Two-electron density-matrix bounds for SnH₃⁻ with Sn–H at 2.2 Å, (6e, 6o)

The model geometry is C3v, with these bond lengths in Å: each Sn–H 1.81. Angle: H1–Sn–H2 92°. From there Sn–H1, Sn–H2 and Sn–H3 are set to 2.2 Å, the pieces moving rigidly. H is the Coulomb Hamiltonian of 6 electrons in the 6 natural orbitals of a ¹A′ CASSCF/def2-SVP (core potential on Sn) solution, with 10 inner orbitals (7 a′, 3 a″) kept full. This finite model is defined by its integrals in double precision, and its lower bounds say nothing about the continuum.

Orbitals (Cs labels; main atomic weights):
1 (a′): σ(Sn–H); H 1s 51%, Sn 5p 49%
2 (a′): σ(Sn–H1); H1 1s 42%, Sn 5p 36%
3 (a″): σ(Sn–H2, Sn–H3); H2/H3 1s 63%, Sn 5p 36%
4 (a′): σ*(Sn–H); H 1s 44%, Sn 5p 42%
5 (a′): σ*(Sn–H1); Sn 5p 60%, H1 1s 24%
6 (a″): σ*(Sn–H2, Sn–H3); Sn 5p 60%, H2/H3 1s 37%

The determinant Φ with occupations |222000⟩ lies at −215.0061 hartree. E is H's lowest singlet eigenvalue, in millihartree (mEh) from there, and −E will be called the correlation energy. How closely does each positivity condition bound E, and what does it forbid?

Energy bounds are rounded outwards (lower ones down, upper ones up). The gaps and percentages that follow come from the printed numbers, and are rounded down where marked ≥.

⟨H⟩ is linear in the one- and two-electron density matrices (the moments), so its minimum under conditions that every state obeys is a lower bound, here certified in interval arithmetic. The minimizing moments are called the optimum. With annihilators a, occupations n = a†a and their total N, ⟨B†B⟩ ≥ 0 for any linear combination B of monomials aa (D), a†a† (Q) or a†a (G). For aaa (T1) or a†aa (T2), the three-electron terms cancel in ⟨B†B + BB†⟩ ≥ 0. The moments are spin-invariant, and obey the sum rules ⟨X(N − 6)⟩ = ⟨XS_z⟩ = 0 for X = 1 or a†a. So the 6 electrons form 6 singlet and 9 triplet pairs, as do the 6 holes. The 204 distinct moments fill blocks of these sizes.
operators | A′ | A″
D, Q, spin 0 | 13 | 8
D, Q, spin 1 | 7 | 8
G, spin 0 | 20 | 16
G, spin 1 | 20 | 16
T1, spin 1/2 | 36 | 34
T1, spin 3/2 | 8 | 12
T2, spin 1/2 | 112 | 104
T2, spin 3/2 | 44 | 46

H couples Φ by V = 81 mEh to a function with occupations |112110⟩ that lies Δ = 874 above it, so those two alone reach about Δ/2 − √(V² + Δ²/4) = −7.4. Full CI (95 ¹A′ functions) gives a state Ψ with the leading weights |222000⟩ 0.911, |112110⟩ 0.014, |121101⟩ 0.014, |202020⟩ 0.0090, |220002⟩ 0.0090, |211101⟩ 0.0058 and occupations 1.944, 1.936, 1.936, 0.067, 0.059, 0.059. Ψ proves E ≤ −66.5687 and is numerically exact, so a lower bound's gap to that is its own slack. Among cheaper upper bounds, CISD (31 functions) gives −62.8, CISDT (64 functions) gives −62.9 and CISDTQ (89 functions) gives −66.507.

In the ladder, Pauli caps each spin orbital at one electron. An eigenvalue is the least value of a condition's mean square over B with coefficients of norm 1, and the last column has those below −10⁻⁵ of the next two conditions, at each optimum.
conditions | E ≥ | gap | gap over −E | seconds | eigenvalues
D | −1015 | 948.4313 | 1425% | 0.06 | Q −1.5, G −2.4
D+Pauli | −976 | 909.4313 | 1366% | 0.06 | Q −1.0, G −1.5
DQ | −92.4 | 25.8313 | 39% | 0.08 | G −0.43, T1 −0.081
DG | −68.440 | 1.8713 | 2.8% | 0.1 | Q −0.046, T1 −0.032
DQG | −67.847 | 1.2783 | 1.9% | 0.2 | T1 −0.0037, T2 −0.0072
DQG+T1 | −66.7147 | 0.1460 | 0.22% | 0.3 | T2 −0.00041
DQG+T2 | −66.5735 | 0.0048 | 0.0072% | 1.0 | –
DQG+T1+T2 | −66.5732 | 0.0045 | 0.0068% | 1.0 | –

D alone lets orbital 3 [σ(Sn–H2, Sn–H3)] hold 2.29 electrons, and Pauli closes 4.1% of the D gap.

The D+Pauli optimum violates Q, for example on orbitals 1 [σ(Sn–H)], 2 [σ(Sn–H1)] and 3 [σ(Sn–H2, Sn–H3)]. Take B₁ = a†₃↑a†₃↓ and B₂ = a†₁↑a†₂↓.
rounded mean of | Ψ | D+Pauli
B₁†B₁ = (1−n₃↑)(1−n₃↓) = 1 − n₃↑ − n₃↓ + n₃↑n₃↓ | 0.018 | −0.049
B₂†B₂ = (1−n₁↑)(1−n₂↓) = 1 − n₁↑ − n₂↓ + n₁↑n₂↓ | 0.010 | −0.088
B₁†B₂ = a₃↓a₃↑a†₁↑a†₂↓ = a†₁↑a†₂↓a₃↓a₃↑ | −0.007 | 0.415
The last column's −0.088 for B₂ is already impossible, and the cross term makes it worse. For B = B₁ − B₂, ⟨B†B⟩ = −0.049 − 0.088 − 2×0.415 = −0.967, against 0.042 in Ψ. In all, Q closes 97% of the D+Pauli gap. Imposing this 2×2 block alone gives E ≥ −911, or 7.4% of the gain from Q. All of Q on these 3 orbitals gives E ≥ −497, or 54% of that gain.

The DQ optimum violates G, for example on orbitals 4 [σ*(Sn–H)] and 6 [σ*(Sn–H2, Sn–H3)]. Take B₁ = a†₄↑a₆↓ and B₂ = a†₆↑a₄↓.
rounded mean of | Ψ | DQ
B₁†B₁ = (1−n₄↑)n₆↓ = n₆↓ − n₄↑n₆↓ | 0.018 | −0.003
B₂†B₂ = n₄↓(1−n₆↑) = n₄↓ − n₄↓n₆↑ | 0.023 | −0.003
B₁†B₂ = a†₆↓a₄↑a†₆↑a₄↓ = −a†₆↑a†₆↓a₄↓a₄↑ | −0.011 | −0.019
The last column's −0.003 for B₁ is already impossible, and the cross term makes it worse. For B = B₁ + B₂, ⟨B†B⟩ = −0.003 − 0.003 − 2×0.019 = −0.044, against 0.019 in Ψ. In all, G closes 95% of the DQ gap. Imposing this 2×2 block alone gives E ≥ −91.3, or 4.5% of the gain from G. All of G on these 2 orbitals gives E ≥ −90.2, or 9.0% of that gain.

The DG optimum violates Q, for example on orbital 1 [σ(Sn–H)]. For B = a†₁↑a†₁↓, B†B = (1−n₁↑)(1−n₁↓) = 1 − n₁↑ − n₁↓ + n₁↑n₁↓ has the mean 0.010 in Ψ, but −0.006 in that optimum. In all, Q closes 32% of the DG gap. Imposing this inequality alone gives E ≥ −68.433, or 1.2% of the gain from Q.

The DQG optimum violates T1, for example on orbitals 2 [σ(Sn–H1)], 3 [σ(Sn–H2, Sn–H3)], 4 [σ*(Sn–H)], 5 [σ*(Sn–H1)] and 6 [σ*(Sn–H2, Sn–H3)]. Take B₁ = a₆↑a₅↑a₃↓ and B₂ = a₅↑a₄↑a₂↓ (braces are anticommutators).
rounded mean of | Ψ | DQG
{B₁†, B₁} = n₃↓n₅↑n₆↑ + (1−n₃↓)(1−n₅↑)(1−n₆↑) = 1 − n₃↓ − n₅↑ − n₆↑ + n₃↓n₅↑ + n₃↓n₆↑ + n₅↑n₆↑ | 0.0100 | 0.0064
{B₂†, B₂} = n₂↓n₄↑n₅↑ + (1−n₂↓)(1−n₄↑)(1−n₅↑) | 0.0044 | 0.0032
{B₁†, B₂} = −[n₅↑ + (1−n₅↑)]a†₃↓a†₆↑a₄↑a₂↓ = −a†₃↓a†₆↑a₄↑a₂↓ | −0.0065 | −0.0055
In the last column the cross term's size exceeds the Cauchy–Schwarz limit √(0.0064×0.0032) = 0.0045. For B = B₁ + B₂, ⟨B†B + BB†⟩ = 0.0064 + 0.0032 − 2×0.0055 = −0.0014, against 0.0014 in Ψ. In all, T1 closes 89% of the DQG gap. Imposing this 2×2 block alone gives E ≥ −67.841, or 0.5% of the gain from T1. All of T1 on these 5 orbitals gives E ≥ −67.459, or 34% of that gain.

The DQG optimum violates T2, for example on orbitals 4 [σ*(Sn–H)], 5 [σ*(Sn–H1)] and 6 [σ*(Sn–H2, Sn–H3)]. Take B₁ = a†₅↓a₆↑a₄↑, B₂ = a†₆↓a₅↑a₄↑ and B₃ = a†₄↓a₆↑a₅↑.
rounded mean of | Ψ | DQG
{B₁†, B₁} = n₄↑(1−n₅↓)n₆↑ + (1−n₄↑)n₅↓(1−n₆↑) = n₅↓ − n₄↑n₅↓ + n₄↑n₆↑ − n₅↓n₆↑ | 0.0140 | 0.0186
{B₂†, B₂} = n₄↑n₅↑(1−n₆↓) + (1−n₄↑)(1−n₅↑)n₆↓ | 0.0140 | 0.0186
{B₃†, B₃} = (1−n₄↓)n₅↑n₆↑ + n₄↓(1−n₅↑)(1−n₆↑) | 0.0126 | 0.0121
{B₁†, B₂} = −[n₄↑ + (1−n₄↑)]a†₆↑a†₆↓a₅↓a₅↑ = −a†₆↑a†₆↓a₅↓a₅↑ | −0.0051 | −0.0103
{B₁†, B₃} = −[n₆↑ + (1−n₆↑)]a†₄↑a†₄↓a₅↓a₅↑ = −a†₄↑a†₄↓a₅↓a₅↑ | −0.0107 | −0.0151
{B₂†, B₃} = [n₅↑ + (1−n₅↑)]a†₄↑a†₄↓a₆↓a₆↑ = a†₄↑a†₄↓a₆↓a₆↑ | 0.0107 | 0.0151
For B = B₁ − B₂ + 2B₃, the last column gives ⟨B†B + BB†⟩ = 0.0186 + 0.0186 + 4×0.0121 + 2×0.0103 − 4×0.0151 − 4×0.0151 = −0.0146, against 0.0030 in Ψ. In all, T2 closes 99.6% of the DQG gap. Imposing this 3×3 block alone gives E ≥ −67.826, or 1.6% of the gain from T2. All of T2 on these 3 orbitals gives E ≥ −67.792, or 4.3% of that gain.

The DQG+T1 optimum violates T2, for example on orbitals 1 [σ(Sn–H)], 2 [σ(Sn–H1)] and 3 [σ(Sn–H2, Sn–H3)]. Take B₁ = a†₂↓a₂↑a₁↑ and B₂ = a†₃↓a₃↑a₁↑.
rounded mean of | Ψ | DQG+T1
{B₁†, B₁} = n₁↑n₂↑(1−n₂↓) + (1−n₁↑)(1−n₂↑)n₂↓ = n₂↓ + n₁↑n₂↑ − n₁↑n₂↓ − n₂↑n₂↓ | 0.005395 | 0.005303
{B₂†, B₂} = n₁↑n₃↑(1−n₃↓) + (1−n₁↑)(1−n₃↑)n₃↓ | 0.005395 | 0.005303
{B₁†, B₂} = [n₁↑ + (1−n₁↑)]a†₂↑a†₃↓a₃↑a₂↓ = a†₂↑a†₃↓a₃↑a₂↓ | −0.005351 | −0.005330
In the last column the cross term's size exceeds the Cauchy–Schwarz limit √(0.005303×0.005303) = 0.005303. For B = B₁ + B₂, ⟨B†B + BB†⟩ = 0.005303 + 0.005303 − 2×0.005330 = −0.000054, against 0.000088 in Ψ. In all, T2 closes 97% of the DQG+T1 gap. Imposing this 2×2 block alone gives E ≥ −66.7133, or 1.0% of the gain from T2. All of T2 on these 3 orbitals gives E ≥ −66.7133, or 1.0% of that gain.

The optima's moments, here and above, are uncertified. In this selection, n with no arrow counts both spins, and S is an orbital's spin.
rounded mean of | Ψ | DQG+T1+T2 | DQG+T1 | DQG | DQ
n₁ | 1.944 | 1.944 | 1.944 | 1.940 | 1.941
n₂, n₃ | 1.936 | 1.936 | 1.935 | 1.936 | 1.941
n₄ | 0.067 | 0.067 | 0.068 | 0.065 | 0.059
n₅, n₆ | 0.059 | 0.059 | 0.059 | 0.061 | 0.059
a†₅↑a†₅↓a₂↓a₂↑ | −0.096 | −0.096 | −0.098 | −0.116 | −0.151
a†₄↑a†₄↓a₁↓a₁↑ | −0.072 | −0.072 | −0.074 | −0.097 | −0.124
a†₄↑a†₄↓a₂↓a₂↑ | −0.061 | −0.061 | −0.060 | −0.065 | −0.061
S₄·S₅ | −0.015 | −0.015 | −0.015 | −0.011 | −0.005
S₁·S₂ | −0.014 | −0.014 | −0.014 | −0.011 | −0.004

So −66.5732 ≤ E ≤ −66.5687. CISD provably holds at least 62.8/67.847 ≥ 92.5% of the correlation energy by DQG, and 62.8/66.5732 ≥ 94.3% by DQG+T1+T2.